Two-dimensional He in a trap: a moment bootstrap for the energy, and which identities to add

Electrons 1 and 2 move in the xy plane around a fixed nucleus of charge 2. Their distances from it are a and b, and from each other u, and ∇ acts on the coordinates of both. A harmonic trap of frequency 40 pulls both towards the nucleus. E is the ground-state energy. In atomic units
  H = −∇²/2 + V, with V = −2/a − 2/b + 1/u + 800a² + 800b².
A large variational calculation gives E ≈ 37.9775 (computed). The task is to prove a lower bound without a basis set.

The configurations are |a − b| ≤ u ≤ a + b. The cosines of the triangle's angles at 1, 2 and the nucleus are c₁ = (a² + u² − b²)/(2au), c₂ = (b² + u² − a²)/(2bu) and c = (a² + b² − u²)/(2ab). The lowest state is unique and has no nodes, so it is a function of a, b and u that is symmetric in a and b. With Δ = ∇²,
  |∇a|² = 1, |∇b|² = 1, |∇u|² = 2, ∇a·∇b = 0, ∇a·∇u = c₁, ∇b·∇u = c₂, Δa = 1/a, Δb = 1/b, Δu = 2/u.

Let ψ be the lowest state, ⟨X⟩ the mean of X with weight |ψ|², and g = ∇ ln ψ. For any function f, ⟨f(H − E)⟩ = 0, which after integrating by parts reads
  ⟨f|g|²/2 + f(V − E) − Δf/4⟩ = 0.
For any vector field Y, integrating by parts gives
  ⟨Y·g + div Y/2⟩ = 0,
where div(h∇v) = ∇h·∇v + hΔv. Here Y and ∇f must stay bounded near the charges, have no jumps, and grow at most like a power, so that no boundary term is left. The bootstrap keeps a few of these identities, forgets that they come from a wave function, and allows any probability distribution of the configuration and of g that satisfies them. The bound is the lowest energy of any allowed distribution. An identity that this distribution already satisfies can't improve it alone. One that it violates may not either, if other distributions tie with it. To prove a bound, add the identities with multipliers, so that f and Y become sums, and κ multiplies the virial theorem, ⟨|g|²/2 − V′/2⟩ = 0, where V′ is the derivative of V with respect to a dilation, which multiplies each term by its degree in length. Completing the square in g gives
  ⟨f(V − E) − κV′/2 − Δf/4 + div Y/2 − |Y|²/(2(f + κ))⟩ ≤ 0, provided that f ≥ 0 and f + κ ≥ 0.
So if the function in these brackets is nowhere negative with E₀ in place of E, then (E − E₀)⟨f⟩ ≥ 0, and E ≥ E₀. “Proved” means that this was verified rigorously for all configurations by Bernstein subdivision. Proved bounds are rounded down, and the gaps and their percentages come from the bounds and E as printed. Limits are for ε → 0⁺, and a vanishing probability can still add to a mean that is large there. The distributions are rounded, so they meet even the kept identities only to within about 3% of their terms.

Each round scans a list of 25 simple identities for single additions, taking each f with its matching Y. It also looks for groups, by adding all the identities up to some degree and, if they gain, dropping the least useful in turn. It sets aside additions that gain too little, are numerically doubtful, or would bring more than 8 new identities or 20 in all. Of the rest it keeps the one with the largest estimate of ln(old gap/new gap)/(n + 1), even if another has a better bound. Here n is the number of identities added, and the gap is to the computed E. Any other additions shown are picked afterwards, and only if their bounds are worse and don't nearly tie. The tests on the distributions also come afterwards, and play no part in the choice.

Start with (1) and (2):
  (1) f = 1: ⟨|g|²⟩/2 − 2⟨1/a⟩ − 2⟨1/b⟩ + ⟨1/u⟩ + 800⟨a²⟩ + 800⟨b²⟩ − E = 0.
  (2) Y = ∇a + ∇b: ⟨∇a·g⟩ + ⟨∇b·g⟩ + ⟨1/a⟩/2 + ⟨1/b⟩/2 = 0.
With f = 1 and Y = 6∇a + 6∇b, E ≥ 4 is proved, which leaves a gap of 34 to the computed E.

Round 1. Some of the candidate identities:
  (3) Y = a∇a + b∇b: ⟨a∇a·g⟩ + ⟨b∇b·g⟩ + 2 = 0.
  (4) Y = a∇b + b∇a: ⟨b∇a·g⟩ + ⟨a∇b·g⟩ + ⟨a/b⟩/2 + ⟨b/a⟩/2 = 0.
  (5) Y = ∇u: ⟨∇u·g⟩ + ⟨1/u⟩ = 0.
  (6) The virial theorem, from ⟨[H, G]⟩ = 0 for the generator G of dilations: ⟨|g|²⟩/2 − ⟨1/a⟩ − ⟨1/b⟩ + ⟨1/u⟩/2 − 800⟨a²⟩ − 800⟨b²⟩ = 0.
Adding identities to those kept so far would give (computed):
  (3): E ≥ 28
  (4): no gain (meaning under about 1% of what is left to gain)
  (5): E ≥ 7
  (6): no gain
Keep (3). With f = 1 and Y = (4 + 27a)∇a + (4 + 27b)∇b, E ≥ 28.4 is proved, which leaves a gap of 9.6.
The allowed distribution with the lowest energy is about this one (computed), which no wave function has:
  probability 1 at a = 0.133, b = 0.133, u = 0.266 (in line on opposite sides of the nucleus), with g = −7.59∇a − 7.59∇b
  probability 15ε at a = 0.1 + ε, b = ε, u = 0.1 (electron 2 at the nucleus, in line on the same side of the nucleus), with g = −6.7∇a − 4∇b

Round 2. Some of the candidate identities, tested on this distribution with E = 28.4:
  (7) f = u: ⟨u|g|²⟩/2 − ⟨1/u⟩/2 + 1 − 2⟨u/a⟩ − 2⟨u/b⟩ + 800⟨a²u⟩ + 800⟨b²u⟩ − E⟨u⟩ = 0.
    Here the left side is 15.3 − 1.9 + 1.0 − 4.0 − 7.0 + 3.8 + 3.8 − 7.6 ≈ 3.4.
  (8) Y = u∇a + u∇b: ⟨u∇a·g⟩ + ⟨u∇b·g⟩ + ⟨c₁ + c₂⟩/2 + ⟨u/a⟩/2 + ⟨u/b⟩/2 = 0.
    Here the left side is −2.02 − 2.02 + 1.00 + 1.00 + 1.75 ≈ −0.29.
  (9) Y = u∇u: ⟨u∇u·g⟩ + 2 = 0.
    Here the left side is −4.04 + 2.00 ≈ −2.04.
  (5) as above.
    Here the left side is −15.2 + 3.8 ≈ −11.4.
Adding identities to those kept so far would give (computed):
  (7) and (8): E ≥ 30.1
  (9): E ≥ 30.0
  (5): E ≥ 32.0
Keep (5). With f = 1 and Y = (4 + 27a)∇a + (4 + 27b)∇b − 0.5∇u, E ≥ 31.9 is proved, which leaves a gap of 6.1.
The allowed distribution with the lowest energy is about this one (computed), which no wave function has:
  probability 1 at a = 0.135, b = 0.135, u = 0.141 (63° apart as seen from the nucleus), with g = −7.65∇a − 7.65∇b + 0.5∇u
  probability 15ε at a = 0.1 + ε, b = ε, u = 0.1 (electron 2 at the nucleus, in line on the same side of the nucleus), with g = −6.7∇a − 4∇b + 0.5∇u

Round 3. Some of the candidate identities, tested on this distribution with E = 31.9:
  (7) as above.
    Here the left side is 7.72 − 3.55 + 1.00 − 2.09 − 5.09 + 2.06 + 2.06 − 4.50 ≈ −2.39.
  (8) as above.
    Here the left side is −1.04 − 1.04 + 0.52 + 0.52 + 1.27 ≈ 0.23.
  (9) as above.
    Here the left side is −0.99 + 2.00 ≈ 1.01.
  (10) f = a² + b²: ⟨(a² + b²)|g|²⟩/2 − 2 − 2⟨a²/b⟩ + ⟨a²/u⟩ − 2⟨a⟩ − 2⟨b²/a⟩ + ⟨b²/u⟩ − 2⟨b⟩ + 800⟨a⁴⟩ + 1600⟨a²b²⟩ + 800⟨b⁴⟩ − E⟨a² + b²⟩ = 0.
    Here the left side is 2.00 − 2.00 − 0.57 + 0.13 − 0.27 − 0.27 + 0.13 − 0.27 + 0.27 + 0.53 + 0.27 − 1.16 ≈ −1.21.
  (11) Y = a²∇b + b²∇a: ⟨b²∇a·g⟩ + ⟨a²∇b·g⟩ + ⟨a²/b⟩/2 + ⟨b²/a⟩/2 = 0.
    Here the left side is −0.135 − 0.135 + 0.143 + 0.068 ≈ −0.059.
  (12) Y = a²∇a + b²∇b: ⟨a²∇a·g⟩ + ⟨b²∇b·g⟩ + 3⟨a⟩/2 + 3⟨b⟩/2 = 0.
    Here the left side is −0.135 − 0.135 + 0.203 + 0.203 ≈ 0.136.
Adding identities to those kept so far would give (computed):
  (7) and (8): no gain
  (9): E ≥ 33.4
  (10), (11) and (12): E ≥ 35.1
Keep (10), (11) and (12). Leaving one of them out would give, for example (computed):
  (10) and (11) alone: no gain
With f = 1 + 0.84a² + 0.84b² and Y = (4 + 23.2a + 40a² + 8b²)∇a + (4 + 23.2b + 8a² + 40b²)∇b − 0.4∇u, E ≥ 35 is proved, which leaves a gap of 3.0.
The allowed distribution with the lowest energy is about this one (computed), which no wave function has:
  probability 0.476 at a = 0.199, b = 0.06, u = 0.139 (in line on the same side of the nucleus), with g = −9.87∇a − 5.65∇b + 0.39∇u
  probability 0.48 at a = 0.101, b = 0.099, u = 0.155 (102° apart as seen from the nucleus), with g = −6.72∇a − 6.66∇b + 0.39∇u
  probability 0.044 at a = 0.384, b = 0.094, u = 0.29 (in line on the same side of the nucleus), with g = −16.7∇a − 6.82∇b + 0.35∇u
  probability 8.7ε² at a = ε + ε², b = ε², u = ε (both at the nucleus, in line on the same side of the nucleus), with g = −4∇a − 4∇b + 0.4∇u

Round 4. Some of the candidate identities, tested on this distribution with E = 35:
  (13) f = a + b: ⟨(a + b)|g|²⟩/2 − ⟨1/a⟩/4 − ⟨1/b⟩/4 − 4 − 2⟨a/b⟩ + ⟨a/u⟩ − 2⟨b/a⟩ + ⟨b/u⟩ + 800⟨a³⟩ + 800⟨a²b⟩ + 800⟨ab²⟩ + 800⟨b³⟩ − E⟨a + b⟩ = 0.
    Here the left side is 15.1 − 1.8 − 5.5 − 4.0 − 4.5 + 1.1 − 1.2 + 0.5 + 5.4 + 1.8 + 0.8 + 0.5 − 8.4 ≈ −0.2.
  (4) as above.
    Here the left side is −0.64 − 1.00 + 1.12 + 0.31 ≈ −0.21.
  (9) as above.
    Here the left side is −1.06 + 2.00 ≈ 0.94.
  (8) as above.
    Here the left side is −1.31 − 0.96 + 0.37 + 0.55 + 0.99 ≈ −0.36.
Adding identities to those kept so far would give (computed):
  (4) and (13): E ≥ 35.52
  (9): E ≥ 35.78
  (8): E ≥ 35.19
  (8) and (9): E ≥ 36.52
Keep (8) and (9). With f = 1 + 1.5a² + 1.5b² and Y = (4.101 + 23.95a − 1.9u + 50a² + 15b²)∇a + (4.101 + 23.95b − 1.9u + 15a² + 50b²)∇b + (2.2u − 0.796)∇u, E ≥ 36.5 is proved, which leaves a gap of 1.5.
The allowed distribution with the lowest energy is about this one (computed), which no wave function has:
  probability 0.48 at a = 0.166, b = 0.079, u = 0.087 (in line on the same side of the nucleus), with g = −8.93∇a − 6.24∇b + 0.58∇u
  probability 0.37 at a = 0.086, b = 0.086, u = 0.172 (in line on opposite sides of the nucleus), with g = −6.18∇a − 6.18∇b + 0.41∇u
  probability 0.15 at a = 0.3055, b = 0.0895, u = 0.395 (in line on opposite sides of the nucleus), with g = −13.4∇a − 6.33∇b − 0.063∇u
  probability 9.4ε at a = 0.1 + ε, b = ε, u = 0.1 (electron 2 at the nucleus, in line on the same side of the nucleus), with g = −6.71∇a − 4∇b + 0.57∇u

Round 5. Some of the candidate identities, tested on this distribution with E = 36.5:
  (4) as above.
    Here the left side is −0.68 − 1.02 + 1.42 + 0.32 ≈ 0.04.
  (14) Y = u²∇a + u²∇b: ⟨u²∇a·g⟩ + ⟨u²∇b·g⟩ + ⟨u²/a⟩/2 + ⟨u²/b⟩/2 + ⟨u(c₁ + c₂)⟩ = 0.
    Here the left side is −0.409 − 0.238 + 0.113 + 0.264 + 0.246 ≈ −0.024.
  (15) f = ab: ⟨ab|g|²⟩/2 − ⟨a/b⟩/4 − ⟨b/a⟩/4 − 2⟨a⟩ + ⟨ab/u⟩ − 2⟨b⟩ + 800⟨a³b⟩ + 800⟨ab³⟩ − E⟨ab⟩ = 0.
    Here the left side is 0.912 − 0.708 − 0.161 − 0.315 + 0.099 − 0.166 + 0.461 + 0.074 − 0.479 ≈ −0.283.
  (13) as above.
    Here the left side is 15.5 − 1.9 − 5.4 − 4.0 − 5.7 + 1.2 − 1.3 + 0.7 + 5.4 + 2.0 + 0.9 + 0.5 − 8.8 ≈ −0.9.
  (16) Y = u²∇u: ⟨u²∇u·g⟩ + 3⟨u⟩ = 0.
    Here the left side is −0.597 + 0.494 ≈ −0.103.
  (17) Y = au∇u + bu∇u: ⟨(au + bu)∇u·g⟩ + 2⟨a⟩ + 2⟨b⟩ + ⟨u(c₁ + c₂)⟩/2 = 0.
    Here the left side is −0.607 + 0.315 + 0.166 + 0.123 ≈ −0.003.
  (6) as above.
    Here the left side is 56.9 − 7.7 − 21.5 + 4.0 − 24.0 − 5.5 ≈ 2.2.
Adding identities to those kept so far would give (computed):
  (4) and (13): E ≥ 36.73
  (4), (14), (15) and (16): E ≥ 37.34
  (17): no gain
  (6): E ≥ 36.55
Keep (4), (14), (15) and (16). Leaving one of them out would give, for example (computed):
  (4), (14) and (15) alone: E ≥ 36.83
  (4), (14) and (16) alone: E ≥ 37.06
With f = 1 + 2a² − 1.7ab + 2b² and Y = (4.015 + 24.14a + 2b − 3u + 50a² + 2.4b² + 6u²)∇a + (4.015 + 2a + 24.14b − 3u + 2.4a² + 50b² + 6u²)∇b + (−0.944 + 4.2u − 7u²)∇u, E ≥ 37.31 is proved, which leaves a gap of 0.67.
The allowed distribution with the lowest energy is about this one (computed), which no wave function has:
  probability 0.35 at a = 0.082, b = 0.082, u = 0.164 (in line on opposite sides of the nucleus), with g = −6.09∇a − 6.09∇b + 0.44∇u
  probability 0.3 at a = 0.26, b = 0.116, u = 0.304 (101° apart as seen from the nucleus), with g = −12.2∇a − 7.03∇b + 0.28∇u
  probability 0.24 at a = 0.152, b = 0.089, u = 0.063 (in line on the same side of the nucleus), with g = −8.54∇a − 6.5∇b + 0.68∇u
  probability 0.11 at a = 0.086, b = 0.018, u = 0.068 (in line on the same side of the nucleus), with g = −6.24∇a − 4.42∇b + 0.68∇u
  probability 4.8ε at a = 0.19 + ε, b = ε, u = 0.19 (electron 2 at the nucleus, in line on the same side of the nucleus), with g = −9.38∇a − 3.85∇b + 0.37∇u

Round 6. Some of the candidate identities, tested on this distribution with E = 37.31:
  (6) as above.
    Here the left side is 56.4 − 8.3 − 20.5 + 4.3 − 23.2 − 6.7 ≈ 2.0.
  (13) as above.
    Here the left side is 16.1 − 2.1 − 5.1 − 4.0 − 5.7 + 1.1 − 1.3 + 0.7 + 5.1 + 2.4 + 1.2 + 0.7 − 8.9 ≈ 0.2.
  (18) Y = au∇b + bu∇a: ⟨bu∇a·g⟩ + ⟨au∇b·g⟩ + ⟨au/b⟩/2 + ⟨bu/a⟩/2 + ⟨ac₂⟩/2 + ⟨bc₁⟩/2 = 0.
    Here the left side is −0.164 − 0.209 + 0.248 + 0.054 + 0.013 + 0.042 ≈ −0.016.
  (19) Y = a∇u + b∇u: ⟨(a + b)∇u·g⟩ + ⟨c₁ + c₂⟩/2 + ⟨a/u⟩ + ⟨b/u⟩ = 0.
    Here the left side is −2.34 + 0.57 + 1.15 + 0.66 ≈ 0.04.
Adding identities to those kept so far would give (computed):
  (6): E ≥ 37.37
  (19): no gain
  (6), (13) and (18): E ≥ 37.54
Keep (6), (13) and (18). Leaving one of them out would give, for example (computed):
  (13) and (18) alone: E ≥ 37.47
  (6) and (13) alone: E ≥ 37.48
With f = 1 + 0.5a + 0.5b + 1.97a² − 3.3ab + 1.97b², Y = (4.35 + 26.435a + 4.17b − 3.82u + 60a² + 3.9b² − 7bu + 11u²)∇a + (4.35 + 4.17a + 26.435b − 3.82u + 3.9a² − 7au + 60b² + 11u²)∇b + (−1.022 + 4.5u − 7.7u²)∇u and κ = 0.05, E ≥ 37.52 is proved, which leaves a gap of 0.46.
One more round was tried, but did not end in a better proved bound.

With 16 identities, the gap is 1.3% of the first one.